Bose–Hubbard model on the square lattice with diagonals at filling 3/2

Each site of the infinite square lattice with diagonals (both diagonals of every square are bonds) holds any number of bosons, n = b†b. A site has 4 side bonds and 4 diagonal bonds.
H = −Σ_side K_ij − Σ_diagonal K_ij + Σ u_i, with K_ij = b_i†b_j + h.c. and u = 20n(n − 1).
Bound e, the lowest energy per site at mean density ⟨n⟩ = 3/2.

Bounds and percentage ranges are rounded outwards (lower ends down, upper ends up). Gaps and other percentages come from the printed numbers.

Anderson's bound writes H as a sum of overlapping cluster Hamiltonians h, each at least its lowest level. A chemical potential handles the density: replacing u by v = u − 30n shifts e by −45. Each h conserves N = Σ n, so small N can be diagonalized (levels at or near the minimum are rounded down, to certified floors). For the tail of large N, h is bounded by a sum of one-site floors, since ±K_ij ≤ n_i + n_j.
A side bond has h = −K₁₂ + (1/8)(v₁ + v₂). On |2, 1⟩, |3, 0⟩ (symmetrized) it is [−33/4, −√3; −√3, 15/4]. For N = 0…4 the lowest levels are 0, −4.75, −8.202, −8.495, −6.811. For whole n the floor is 2.5n² − 7.25n ≥ 5n − 14.5 on each end, so h ≥ 5N − 29, which is at least −4 from N = 5 on.
A diagonal bond has the same h as a side bond.
So e ≥ 45 + 2 × (−8.495) + 2 × (−8.495) ≥ 11.020.

For the star of bonds around a site, let h be 0.54u − 20.4n at the centre, plus the mean of 0.23u − 8.2n − 2K over its 4 side neighbours, plus the mean of 0.23u − 8.2n − 2K over its 4 diagonal neighbours. For N = 0…16 the lowest levels are 0, −20.508, −23.568, −26.306, −28.837, −31.202, −33.414, −35.468, −37.343, −38.979, −40.178, −40.916, −41.341, −41.5198, −41.48, −41.226, −40.743, and none is below −39.994 from there to N = 22. For whole n the floor is 10.8n² − 35.2n ≥ 2n − 31.2 on the centre, 1.15n² − 3.7n ≥ 2n − 6.8 on each of 4 tips and 1.15n² − 3.7n ≥ 2n − 6.8 on each of 4 tips, so h ≥ 2N − 85.6, which is at least −39.6 from N = 23 on. The stars add up to H with u replaced by u − 36.8n, so e ≥ 55.2 − 41.5198 ≥ 13.680.

Trial states bound e from above. The best Gutzwiller product of one-site states that was found has probabilities P(0), P(1), … ≈ 0.012, 0.502, 0.460, 0.026, <0.001, … with |⟨b⟩| = 0.95. From its unrounded amplitudes, on-site energy 21.566 and hopping −7.258 give e ≤ 14.308. Products of clusters of 2 sites, holding 1/4 of the diagonal bonds, give 14.287. Those of 3 sites, holding 1/3 of the side bonds and 1/6 of the diagonal bonds, give 14.262. Those of 4 sites, holding 1/2 of the side bonds and 1/4 of the diagonal bonds, give 14.233.

In the table, a cluster's bonds first have equal weights within a class, each with its share of its ends. Then each u, n and bond gets its own weight. The chemical potential is optimized for every entry. Sectors up to the listed N are certified one by one, on symmetric states, which hold the lowest level by Perron–Frobenius. A 4-clique is four mutually bonded sites, and also counts as two triangles on one bond. Gaps from the reweighted bounds to 14.233 are relative to T = 7.32, the size of the hopping energy in the cluster product.
clusters | sites | N ≤ | states in the largest sector | e ≥ (equal) | e ≥ (reweighted) | gap | seconds
bonds | 2, 2 | 24 | 13 | 11.020 | 11.020 | 44% | 0.2
triangles | 3 | 8 | 25 | 12.682 | 12.682 | 21% | 0.1
4-cliques | 4 | 10 | 47 | 12.819 | 12.819 | 19% | 0.06
two triangles on one bond | 4, 4, 4 | 10 | 161 | 12.816 | 12.861 | 19% | 0.8
stars | 9 | 22 | 46653 | 13.698 | 13.706 | 7.2% | 16

Once averaged over the lattice's symmetries, a state has the same ⟨n⟩, ⟨u⟩ and ⟨K⟩ throughout each class, and reweighting exploits that. The optimum of the equally weighted stars has these uncertified averages:
part | averages | its best share of the class's u or K
α: 1 site of degree 8 | ⟨n⟩ = 1.50, ⟨u⟩ = 21.83 | 0.55
β: 4 sites of degree 1 | ⟨n⟩ = 1.50, ⟨u⟩ = 21.11 | 0.22
γ: 4 sites of degree 1 | ⟨n⟩ = 1.50, ⟨u⟩ = 21.11 | 0.23
4 side bonds α–β | ⟨K⟩ = 1.94 | 1.00
4 diagonal bonds α–γ | ⟨K⟩ = 1.94 | 1.00
After reweighting, ⟨u⟩ = 21.47 on sites, ⟨K⟩ = 1.94 on side bonds and ⟨K⟩ = 1.94 on diagonal bonds. Leaving the weights of n or of u unoptimized gives 13.699 or 13.698. With all weights free, also making equivalent sites agree on every P(n) up to n = 5 gives 13.707. At the reweighted optimum (13.706) the 9-site cluster has N = 13 and 14 with weights 0.50 and 0.50, and P(n) ≈ 0.013, 0.499, 0.465, 0.023, <0.001, … on a site of degree 8, against 0.012, 0.501, 0.461, 0.026, <0.001, … in the cluster product. Thus 13.707 ≤ e ≤ 14.233, and the Gutzwiller bound is too high by 1.0% to 8.3% of T.

With the hopping scaled by s, using reweighted two triangles on one bond:
s | e ≥ | Gutzwiller e ≤ | its largest |⟨b⟩|
1/4 | 18.525 | 18.896 | 0.78
1/2 | 16.812 | 17.574 | 0.85
3/4 | 14.911 | 16.037 | 0.90
5/4 | 10.688 | 12.417 | 0.99
3/2 | 8.413 | 10.388 | 1.02
2 | 3.621 | 6.005 | 1.07
As e is concave in s, the true hopping energy at s = 1 is at least (3.621 − 14.233)/1 = −10.612 and at most (14.233 − 18.525)/0.75 < −5.722.